The order of levels in a quadratic-plus-cubic potential in three dimensions

(a) A particle in three dimensions has H = −∇² + V with V = 2r³ + 4r² (ħ²/2m = 1). Let E(n, ℓ) be the level with n radial nodes and angular momentum ℓ ≥ 0. Place E(1, 1) among the nodeless levels E(0, ℓ).
(b) As in (a), with V = 2r³ + 9r².

Bounds are rounded outwards (lower ones down, upper ones up). Percentages come from the rounded numbers as printed.

(a) Sector ℓ = 1. Writing ψ = rYf(r), with Y a spherical harmonic, makes f a radial function in 5 dimensions, with ∇²f = f″ + 4f′/r and weight r⁴. The harmonic potential V₀ = 121r²/16 has levels eₙ = (11/4)(4n + 5). Since
  V − V₀ + 42/25 = 2r³ − 57r²/16 + 42/25 = (r − 6/5)²(2r + 9/10) + (27/80)(r − 16/15)² ≥ 0
min–max gives E(1, 1) ≥ 99/4 − 42/25 = 2307/100.

Take φ = r³ e^(−6r) and the orthogonal χ = (r − 11/12)φ. Matrix elements are taken as (g, Hh) = ∫(g′h′ + Vgh). Averaging over the normalized φ², ⟨rⁿ⁺¹⟩/⟨rⁿ⟩ = (n + 11)/12, so ⟨1/r²⟩ = 8/5, ⟨1/r⟩ = 6/5, ⟨r⟩ = 11/12, ⟨r²⟩ = 11/12, ⟨r³⟩ = 143/144, ⟨r⁴⟩ = 1001/864 and ⟨r⁵⟩ = 5005/3456. Then
  (φ, Hφ) = ⟨2r³ + 4r² + 36 − 36/r + 9/r²⟩ = 143/72 + 11/3 + 36 − 216/5 + 72/5 = 4627/360
  (φ, Hχ) = ⟨2r⁴ + 13r³/6 − 11r²/3 + 36r − 75 + 45/r − 33/(4r²)⟩ = 1001/432 + 1859/864 − 121/36 + 33 − 75 + 54 − 66/5 = −133/1440
  (χ, Hχ) = ⟨2r⁵ + r⁴/3 − 407r³/72 + 1417r²/36 − 114r + 493/4 − 209/(4r) + 121/(16r²)⟩ = 5005/1728 + 1001/2592 − 58201/10368 + 15587/432 − 209/2 + 493/4 − 627/10 + 121/10 = 98501/51840
  ‖χ‖² = ⟨r² − 11r/6 + 121/144⟩ = 11/12 − 121/72 + 121/144 = 11/144
The Ritz values solve (E − 4627/360)(E − 98501/3960) = 17689/158400, so E(0, 1) ≤ 74699/3960 − √((3967/660)² + 17689/158400) < 12.85 and E(1, 1) ≤ 74699/3960 + √((3967/660)² + 17689/158400) < 24.89.

Sector ℓ = 2, where ψ = r²f(r) times a harmonic and the weight is r⁶. The state f = e^(−a²r²/2) has ⟨rⁿ⁺²⟩/⟨rⁿ⟩ = (n + 7)/(2a²) and ⟨r⟩ = 16/(5√π·a), and kinetic energy 7a²/2. So ⟨H⟩ = 7a²/2 + 128/(5√π·a³) + 14/a², which has a minimum near a = 1.67, and a = 5/3 gives E(0, 2) ≤ 175/18 + 3456/(625√π) + 126/25 < 17.89.

Sector ℓ = 4, where ψ = r⁴f(r) times a harmonic and the weight is r¹⁰. Here H ≥ inf U with U = V + div W − W² and div W = W′ + 10W/r. For W = 14r/5,
  div W = 154/5 and W² = 196r²/25
  U = 2r³ − 96r²/25 + 154/5
  U − 86/3 = 2r³ − 96r²/25 + 32/15 = (r − 4/3)²(2r + 8/15) + (24/25)(r − 10/9)² ≥ 0
so E(0, 4) ≥ 86/3 > 28.66.

So E(0, 2) < E(1, 1) < E(0, 4), with 23.07 ≤ E(1, 1) ≤ 24.89, a width of 16% of its numerical height above E(0, 1). These bounds don't place E(0, 3). Numerically (uncertified), E(1, 1) ≈ 23.835, E(0, 1) ≈ 12.483, E(0, 2) ≈ 17.875, E(0, 3) ≈ 23.420 and E(0, 4) ≈ 29.097.

(b) Sector ℓ = 1. Writing ψ = rYf(r), with Y a spherical harmonic, makes f a radial function in 5 dimensions, with ∇²f = f″ + 4f′/r and weight r⁴. The harmonic potential V₀ = 49r²/4 has levels eₙ = (7/2)(4n + 5). Since
  V − V₀ + 4/3 = 2r³ − 13r²/4 + 4/3 = 2r(r − 1)² + (3/4)(r − 4/3)² ≥ 0
min–max gives E(1, 1) ≥ 63/2 − 4/3 = 181/6.

Take φ = r^(5/2) e^(−6r) and the orthogonal χ = (r − 5/6)φ. Averaging over the normalized φ², ⟨rⁿ⁺¹⟩/⟨rⁿ⟩ = (n + 10)/12, so ⟨1/r²⟩ = 2, ⟨1/r⟩ = 4/3, ⟨r⟩ = 5/6, ⟨r²⟩ = 55/72, ⟨r³⟩ = 55/72, ⟨r⁴⟩ = 715/864 and ⟨r⁵⟩ = 5005/5184. Then
  (φ, Hφ) = ⟨2r³ + 9r² + 36 − 30/r + 25/(4r²)⟩ = 55/36 + 55/8 + 36 − 40 + 25/2 = 1217/72
  (φ, Hχ) = ⟨2r⁴ + 22r³/3 − 15r²/2 + 36r − 66 + 135/(4r) − 125/(24r²)⟩ = 715/432 + 605/108 − 275/48 + 30 − 66 + 45 − 125/12 = 1/9
  (χ, Hχ) = ⟨2r⁵ + 17r⁴/3 − 245r³/18 + 169r²/4 − 102r + 389/4 − 425/(12r) + 625/(144r²)⟩ = 5005/2592 + 12155/2592 − 13475/1296 + 9295/288 − 85 + 389/4 − 425/9 + 625/72 = 5717/2592
  ‖χ‖² = ⟨r² − 5r/3 + 25/36⟩ = 55/72 − 25/18 + 25/36 = 5/72
The Ritz values solve (E − 1217/72)(E − 5717/180) = 8/45, so E(0, 1) ≤ 17519/720 − √((1783/240)² + 8/45) < 16.90 and E(1, 1) ≤ 17519/720 + √((1783/240)² + 8/45) < 31.78.

Sector ℓ = 2, where ψ = r²f(r) times a harmonic and the weight is r⁶. The state f = e^(−a²r²/2) has ⟨rⁿ⁺²⟩/⟨rⁿ⟩ = (n + 7)/(2a²) and ⟨r⟩ = 16/(5√π·a), and kinetic energy 7a²/2. So ⟨H⟩ = 7a²/2 + 128/(5√π·a³) + 63/(2a²), which has a minimum near a = 1.87, and a = 2 gives E(0, 2) ≤ 14 + 16/(5√π) + 63/8 = 175/8 + 16/(5√π) < 23.69.

Sector ℓ = 4, where ψ = r⁴f(r) times a harmonic and the weight is r¹⁰. Here H ≥ inf U with U = V + div W − W² and div W = W′ + 10W/r. For W = 7r/2,
  div W = 77/2 and W² = 49r²/4
  U = 2r³ − 13r²/4 + 77/2
  U − 223/6 = 2r³ − 13r²/4 + 4/3 = 2r(r − 1)² + (3/4)(r − 4/3)² ≥ 0
so E(0, 4) ≥ 223/6 > 37.16.

So E(0, 2) < E(1, 1) < E(0, 4), with 30.16 ≤ E(1, 1) ≤ 31.78, a width of 11% of its numerical height above E(0, 1). These bounds don't place E(0, 3). Numerically (uncertified), E(1, 1) ≈ 30.757, E(0, 1) ≈ 16.553, E(0, 2) ≈ 23.453, E(0, 3) ≈ 30.465 and E(0, 4) ≈ 37.573.